The monomer–dimer gas on the stacked kagome lattice with two types of bond

The infinite stacked kagome lattice has sites A, B and C in each cell (r₁,r₂,r₃). With a bare letter meaning cell 0, the bonds of type 1 are the translates of A–A(0,0,1), A–B, A–B(−1,0,0), A–C, A–C(0,−1,0), B–B(0,0,1), B–C and B–C(1,−1,0); those of type 2 are the translates of C–C(0,0,1). Dimers cover bonds, no two sharing a site, with activity z on type 1 and 2z on type 2, where z = 1. Bound the pressure p = lim (ln Z)/N per site.

Bounds are rounded outwards (lower ones down, upper ones up), and the gaps between them come from the printed numbers.

By Heilmann–Lieb the matching polynomial's roots are real, with squares x ≤ 4×7 = 28, as a path continues along bonds of total weight at most 7. So p is the mean of g(x) = ½ ln(1 + x), whose derivatives alternate in sign. By Godsil, ⟨xᵏ⟩ counts closed walks of length 2k on the tree of self-avoiding paths, each outward step weighted by its activity over z.

From A or B, the paths of 1, 2, … steps weigh 6, 34, 190, 1018, 5366, and the closed walks of 2, 4, … steps 6, 6² + 4×5 + 2×7 = 70, 6³ + 2×6×34 + 4×5² + 2×7² + 190 = 1012, then 16274 and 278556.
From C, the paths of 1, 2, … steps weigh 8, 44, 232, 1224, 6496, and the closed walks of 2, 4, … steps 8, 8² + 4×5 + 2×2×6 = 108, 8³ + 2×8×44 + 4×5² + 2×2×6² + 232 = 1692, then 28508 and 501908.
With two rings of 3 bonds per cell, of total weight 2, the mean first departs from that on the tree of all non-reversing paths at k = 3: 3728/3 − 6×2/3 = 3716/3.

For k = 0, 1, …, the moments mₖ = ⟨xᵏ⟩ begin 1, 20/3, 248/3, 3716/3, 20352, 1059020/3, 19033064/3, 350758904/3. The means of (28 − x)xᵏ begin 64/3, 104, 1076, 42992/3, 650548/3, 3539832.

A Gauss, Radau or Lobatto rule replaces the spectrum by a few weighted nodes with the same moments up to order K, fixing none, one or both ends of x's range as nodes. The others are the roots of a polynomial that is orthogonal under the weight which vanishes at those ends. The rule integrates a Hermite interpolant of g, whose remainder has one sign, so rules with a node at 0 give lower bounds and the others upper bounds.
K = 1: Lobatto gives (16/21) g(0) + (5/21) g(28), so p ≥ 0.400.
   Gauss gives g(20/3), so p ≤ 1.019.
K = 2: Radau gives (43/93) g(0) + (50/93) g(62/5), so p ≥ 0.697.
   Radau gives (512/555) g(39/8) + (43/555) g(28) ≈ 0.8168 + 0.1304, so p ≤ 0.948.
K = 3: Lobatto gives 0.4029 g(0) + 0.569397 g(269/26) + (89/3213) g(28) ≈ 0 + 0.691 + 0.047, so p ≥ 0.738.
   Gauss, from the roots of 86x² − 1547x + 3204, gives 0.6762 g(2.388) + 0.3238 g(15.60) ≈ 0.413 + 0.455, so p ≤ 0.868.
K = 4: Radau, from the roots of 801x² − 18722x + 83327, gives 0.2968 g(0) + 0.4876 g(5.981) + 0.2156 g(17.39) ≈ 0 + 0.4738 + 0.3139, so p ≥ 0.787.
   Radau, from the roots of 6828x² − 109022x + 187095, gives 0.6208 g(1.956) + 0.3693 g(14.01) + 0.009941 g(28) ≈ 0.3364 + 0.5002 + 0.0167, so p ≤ 0.854.
K = 5: Lobatto, from the roots of 37419x² − 802410x + 3145711, gives 0.2716 g(0) + 0.4708 g(5.164) + 0.2541 g(16.28) + 0.003525 g(28) ≈ 0 + 0.428 + 0.362 + 0.006, so p ≥ 0.796.
   Gauss, from the roots of 74189x³ − 2132038x² + 14877113x − 14827720, gives 0.4896 g(1.192) + 0.35614 g(9.0830) + 0.1543 g(18.46) ≈ 0.1921 + 0.4115 + 0.2290, so p ≤ 0.833.

Gaps are relative to the last row's midpoint, p ≈ 0.817, and K = 9 is skipped.
K | p ≥ | p ≤ | gap/p
6 | 0.808 | 0.829 | 2.6%
7 | 0.810 | 0.823 | 1.6%
8 | 0.8144 | 0.8212 | 0.83%
10 | 0.8163 | 0.8188 | 0.31%
11 | 0.8166 | 0.8181 | 0.18%
These rules and 11 exact moments took 3 s. The Mayer series begins 10/3 − 62/3 + 1858/9 − 2544 ≈ −2355, with growing terms. At K = 8, knowing only x ≤ 56 gives p ≤ 0.8219, and having no ceiling p ≤ 0.8225, which multiply the gap by 1.1 and 1.2.

The covered share of the sites is ρ = ⟨zx/(1 + zx)⟩. Its derivatives in x alternate too, and the rules without the top node are Padé approximants. These are the first few.
ρ ≤ 20z/(3 + 20z) ≤ 0.8696
ρ ≥ 100z/(15 + 186z) ≥ 0.4975
ρ ≤ (1720z + 9612z²)/(258 + 4641z + 9612z²) ≤ 0.7810
ρ ≥ (16020z + 175792z²)/(2403 + 56166z + 249981z²) ≥ 0.6216
ρ ≤ (1483780z + 24241888z² + 44483160z³)/(222567 + 6396114z + 44631339z² + 44483160z³) ≤ 0.7334
K = 11 gives 0.6893 ≤ ρ ≤ 0.6967. The Bethe approximation, which ignores rings, gives p ≈ 0.8179, and that is not excluded by the bounds.